Rydberg blockade on a triangulated polyhedron with 16 vertices, at detuning Δ = 6

Among 16 atoms, the blockaded pairs are the path 1–2–…–16, 1–4, 1–5, 1–6, 2–4, 2–6, 3–6, 3–14, 3–15, 4–8, 4–14, 5–7, 5–8, 6–15, 7–9, 7–11, 7–15, 8–13, 8–14, 9–11, 9–13, 10–12, 10–13, 11–15, 11–16, 12–16, 13–16, 14–16. No such pair may be doubly excited. In units of half the Rabi frequency, H = −Σ σˣᵢ − Δk on the allowed configurations, where k counts excited atoms and Δ = 6. Bound the lowest energy E₀.

Bounds, including those on Hψ/ψ, ⟨k⟩ and the cliques' levels, are rounded outwards (lower ones down, upper ones up). Widths come from the printed bounds.

Keeping the blockade only inside the cliques {1,2,6}, {3,14,15}, {4}, {5,7,8}, {9,10,13}, {11,12,16} enlarges the space, which can only lower the energy. Each clique is then a superatom whose drive grows as √size, with lowest level −(6 + √(36 + 4×3))/2 > −6.465 and −(6 + √(36 + 4×1))/2 > −6.163, so E₀ ≥ −5×6.465 − 6.163 = −38.488.

Off-diagonal elements are ≤ 0, so E₀ ≥ min Hψ/ψ for any ψ > 0 (Barta). The N(k) configurations with k excitations leave at most F(k) atoms free to be excited. Take ψ = 2ᵏ. Then Hψ/ψ (last column) is lowest for an excited set that leaves the most free:
k | N | such a set | its free atoms | F | −k/2 − 6k − 2F ≥
0 | 1 | {} | {1…16} | 16 | −32
1 | 16 | {1} | {3,7…16} | 11 | −28.5
2 | 78 | {1,3} | {7…13,16} | 8 | −29
3 | 128 | {1,3,7} | {10,12,13,16} | 4 | −27.5
4 | 56 | {1,3,10,16} | {7,8} | 2 | −30
5 | 4 | {1,3,7,10,16} | {} | 0 | −32.5
So this ψ gives E₀ ≥ −32.50. From above, ψ = 16ᵏ weights the rows by N×256ᵏ, mostly k = 4 (5.18%) and k = 5 (94.77%). The unrounded weights give ⟨k⟩ ≥ 4.947, so E₀ ≤ −(6 + 2/16)⟨k⟩ ≤ −30.30.

Now let ψ be any function of k. Barta gives E₀ ≥ −31.59 if every ratio r(k) = ψ(k+1)/ψ(k) has F(k)r(k) ≤ 31.59 − 6k − k/r(k−1). Rounding each down:
  r(0) = 31.59/16 → 1.9743
  r(1) = (31.59 − 6 − 1/1.9743)/11 → 2.2803
  r(2) = (31.59 − 12 − 2/2.2803)/8 → 2.3391
  r(3) = (31.59 − 18 − 3/2.3391)/4 → 3.0768
  r(4) = (31.59 − 24 − 4/3.0768)/2 → 3.1449
and finally 31.59 − 30 − 5/3.1449 ≈ 0.00012 ≥ 0. This is a tridiagonal eigenproblem with squared off-diagonals (k+1)F(k) = 16, 22, 24, 16, 10. Rayleigh's upper bound replaces F(k) by its mean (k+1)N(k+1)/N(k), giving 16, 2²×78/16 ≈ 19.5, 3²×128/78 ≈ 14.8, 4²×56/128 ≈ 7.00, 5²×4/56 ≈ 1.79.

Or each excited atom brings its own factor:
atoms | neighbours | factor | true occupation ≈
1, 2, 10, 12 | 1: {2,4,5,6} | 2.77 | 0.49
3, 5, 9, 16 | 3: {2,4,6,14,15} | 2.77 | 0.49
4, 6, 11, 13 | 4: {1,2,3,5,8,14} | 0.5 | <0.0001
7, 8, 14, 15 | 7: {5,6,8,9,11,15} | 1.96 | 0.24
Of the 283 configurations, none is worse than the first of these three:
  none excited, all free: −8×2.77 − 4×0.5 − 4×1.96 ≥ −32.000
  {4,6,11,13} excited, none free: −24 − 4/0.5 ≥ −32.000
  {2,5,9,12,14} excited, none free: −30 − 4/2.77 − 1/1.96 ≥ −31.955
So E₀ ≥ −32.000, against −32.50 with one factor.

Barta's and Rayleigh's bounds, each optimized separately, with parameters counted after symmetry and widths relative to the 0.9666 that driving provably gains below −30:
  ψ(k), from the two tridiagonal eigenvalues (5 parameters): [−31.5899, −30.3131], 132%
  a factor per excited atom (4 parameters): [−31.9578, −30.4367], 157%
  × a function of k (8 parameters): [−31.0329, −30.4525], 60%
  × a factor per free atom (12 parameters): [−30.9842, −30.9208], 6.6%
  × second-neighbour pair factors (21 parameters): [−30.9701, −30.9512], 2.0%
  eigenvector (all 283 configurations): [−30.9667, −30.9666]

Eigenvectors also give E₀ ≥ −29.756 at Δ = 5.75 and −32.1803 at 6.25. By concavity in Δ, the ground state's ⟨k⟩ lies between 4(30.9666 − 29.756) = 4.8424 and 4(32.1803 − 30.9666) = 4.8548. So a measurement finds one of the 4 maximum independent sets with probability ≥ ⟨k⟩ − 4 ≥ 0.8424 (numerically 0.86).